An infinite buckled honeycomb sheet of SiSe, with a cell of 7 bohr and model ions

The sheet has two axes of 7 bohr at 120°, and each cell holds Si at (1/3, 2/3, 0.65) and Se at (2/3, 1/3, −0.65), given as two fractions of those axes and a height z in bohr. The atoms are clamped model ions, with Z = 4, r_c = 1 for Si, and Z = 6, r_c = 0.85 for Se. They repel as point charges, and attract an electron by −Z[erf(2r/r_c + 2) + erf(2r/r_c − 2)]/2r. Electrons, N = 10 per cell, move in all of three-dimensional space with kinetic energy p²/2 and repulsion 1/r (atomic units). Bound the ground-state energy per cell, e, in the limit of large periodic supercells. Then do the same for a second geometry (checkerboard sheet), with N = 10. That sheet has two perpendicular axes of 6.2 bohr, and each cell holds Si at (0, 0, 0) and Se at (1/2, 1/2, 0), given as two fractions of those axes and a height z in bohr.

Bounds are rounded outwards (lower ones down, upper ones up). Gaps, percentages and bounds on energy differences come from the printed numbers.

From below. Replace the repulsion by erf(r/s)/r with s = 1.5, which is smaller and has a positive Fourier transform. Its energy then lies above its tangent at any reference charge (Onsager). Neutralize each ion by Gaussian clouds ∝ exp(−r²/w²), with the charges Si 4 (w = 2.2); Se 6 (w = 1.7). The electrons become independent, and a cloud of charge q adds q erf(r/√(w² + s²))/r to its ion's potential, which makes it short-ranged:

r | 0.4 | 0.9 | 2 | 3 | 4
Si | 1.2 | −0.095 | −0.57 | −0.15 | −0.034
Se | 1.9 | −0.94 | −0.64 | −0.12 | −0.019

The constants per cell are −N/(s√π) = −3.761 for the electrons' self-energy, −9.781 for the clouds', and 1.010 from the leftover repulsions Σqq′ erfc(d/√(w² + w′² + s²))/d between sites at distance d. They come from these pairs, at unrounded d:

pair | d | number per cell | energy
Si–Se | 4.245 | 3 | 0.973
Si–Si | 7.000 | 3 | 0.028
Se–Se | 7.000 | 3 | 0.007
Si–Se | 8.187 | 3 | 0.002
others | – | – | 2×10⁻⁵

Neumann walls can only lower the levels, so cut space at a centred slab of thickness 12. Outside it the potential exceeds −0.0035, so nothing there lies below the Fermi level, −0.0362. Each screened ion's potential is negative from the walls on, so adding its mirror images lowers the potential inside and makes it periodic. Those bands are certified with 1570 cosine and plane waves, where a Schur complement for the others costs 0.0038, and on 100 k-points, where concavity in k costs 0.018. With both allowances they sum to at least −3.093, and the occupied ones, with all but the farthest waves' part of that complement, are:

band | near k = 0 | sampled range | electrons | energy
1 | −0.679 | −0.679 to −0.632 | 2 | −1.299
2 | −0.258 | −0.412 to −0.258 | 2 | −0.742
3 | −0.213 | −0.308 to −0.213 | 2 | −0.522
4 | −0.213 | −0.226 to −0.172 | 2 | −0.396
5 | −0.116 | −0.116 to −0.036 | 2 | −0.115
The energies total −3.074. Concavity, the farthest waves and rounding take off another 0.019.

From above. Take Bloch orbitals that vanish on the walls (1461 waves, periodic parts frozen around each of 25 k-points). Confining the electric field to the slab can only raise its energy (Thomson), which bounds the electrostatics by an Ewald sum over mirror images, whose cores only repel. The freezing damps exchange at separation r by no more than a factor 1 − (r/16)², and what lies beyond is negative and dropped.

trial state | kinetic | ions and Hartree ≤ | exchange ≤ | e ≤ | time
unpolarized | 4.681 | −14.549 | −2.835 | −12.70 | 13 s

The lower bound depends on the clouds as follows, each with its own s. The sums list the three constants in the order above, and gaps are relative to the trial state's exchange energy.

clouds | s | constants + bands | e ≥ | gap to −12.70, over 2.835 | time
points (w = 0) | 2.4 | −2.351 − 12.224 + 0.211 − 3.173 | −17.54 | 171% | 10 s
Si 4 (w = 2.2); Se 6 (w = 1.7) | 1.5 | −3.761 − 9.781 + 1.010 − 3.093 | −15.63 | 103% | 11 s

At fixed clouds, s trades two losses, measured here in the best trial state: the dropped repulsion erfc(r/s)/r, mirror images included, and the energy of the density's fluctuations about its mean.

s | dropped repulsion | fluctuations | constants + bands | e ≥
0.68 | 0.234 | 5.66 | −8.297 − 10.964 + 0.624 − 0.788 | −19.43
1 | 0.515 | 3.19 | −5.642 − 10.563 + 0.735 − 1.326 | −16.80
1.5 | 1.18 | 1.62 | −3.761 − 9.781 + 1.010 − 3.093 | −15.63
1.9 | 1.90 | 1.06 | −2.969 − 9.104 + 1.335 − 5.168 | −15.91
2.2 | 2.52 | 0.804 | −2.564 − 8.602 + 1.644 − 6.914 | −16.44

The walls can also be moved in. The spreads are the electrons' uncertified rms z.

slab | potential outside ≥ | e ≥ (Neumann) | spread | e ≤ (Dirichlet) | spread
8 | −0.096 | −15.77 | some at the floor | −12.54 | 1.39
10 | −0.020 | −15.65 | 1.56 | −12.67 | 1.49
12 | −0.0035 | −15.63 | 1.54 | −12.70 | 1.54

So −15.63 ≤ e ≤ −12.70, a gap of 0.293 per electron. Per cell it is 103% of the trial exchange energy and 23% of the upper bound's size. Narrowing the slab to 8 costs 0.14 below and 0.16 above, and there the proved floor outside, which is not sharp, limits the Fermi level. At s = 1.5 the two losses make up 40.3% and 55.3% of the gap, and the band sum's allowances 0.7%, which leaves 3.7% for the rest.

The second sheet. With s = 1.5 and the clouds Si 4 (w = 2.2); Se 6 (w = 1.7), the pair terms include 1.088 from 4 Si–Se at 4.384, 0.057 from 2 Si–Si at 6.200, 0.023 from 2 Se–Se at 6.200 and 0.001 from 2 Si–Si at 8.768. In a slab of 11, the floor outside is −0.0033 and the bands fill to −0.0282:

band | parity | near k = 0 | sampled range | electrons | energy
1 | even in z | −0.713 | −0.713 to −0.615 | 2 | −1.334
2 | even in z | −0.262 | −0.472 to −0.262 | 2 | −0.802
3 | even in z | −0.244 | −0.382 to −0.188 | 2 | −0.547
4 | even in z | −0.141 | −0.305 to −0.021 | 1.7 | −0.207
5 | odd in z | −0.243 | −0.243 to −0.131 | 2 | −0.377
6 | odd in z | 0.079 | −0.052 to 0.079 | 0.3 | −0.012
The energies total −3.279. Concavity, the farthest waves and rounding take off another 0.033.

trial state | kinetic | ions and Hartree ≤ | exchange ≤ | e ≤ | time
unpolarized | 4.729 | −14.559 | −2.842 | −12.67 | 9 s

clouds | s | constants + bands | e ≥ | gap to −12.67, over 2.842 | time
points (w = 0) | 2.3 | −2.453 − 12.756 + 0.156 − 2.620 | −17.68 | 176% | 1 s
Si 4 (w = 2.2); Se 6 (w = 1.7) | 1.5 | −3.761 − 9.781 + 1.169 − 3.312 | −15.69 | 106% | 1 s

s | dropped repulsion | fluctuations | constants + bands | e ≥
0.68 | 0.239 | 5.66 | −8.297 − 10.964 + 0.700 − 0.849 | −19.41
1 | 0.531 | 3.19 | −5.642 − 10.563 + 0.833 − 1.409 | −16.79
1.5 | 1.24 | 1.63 | −3.761 − 9.781 + 1.169 − 3.312 | −15.69
1.9 | 2.03 | 1.06 | −2.969 − 9.104 + 1.573 − 5.547 | −16.05
2.2 | 2.73 | 0.812 | −2.564 − 8.602 + 1.960 − 7.438 | −16.65

slab | potential outside ≥ | e ≥ (Neumann) | spread | e ≤ (Dirichlet) | spread
7 | −0.13 | −15.88 | some at the floor | −12.44 | 1.23
9 | −0.022 | −15.71 | 1.35 | −12.63 | 1.33
11 | −0.0033 | −15.69 | 1.33 | −12.67 | 1.38

So −15.69 ≤ e ≤ −12.67, a gap of 0.302 per electron. Per formula unit, the second energy minus the first lies between −2.99 and 2.96, though the upper bounds alone differ by 0.03.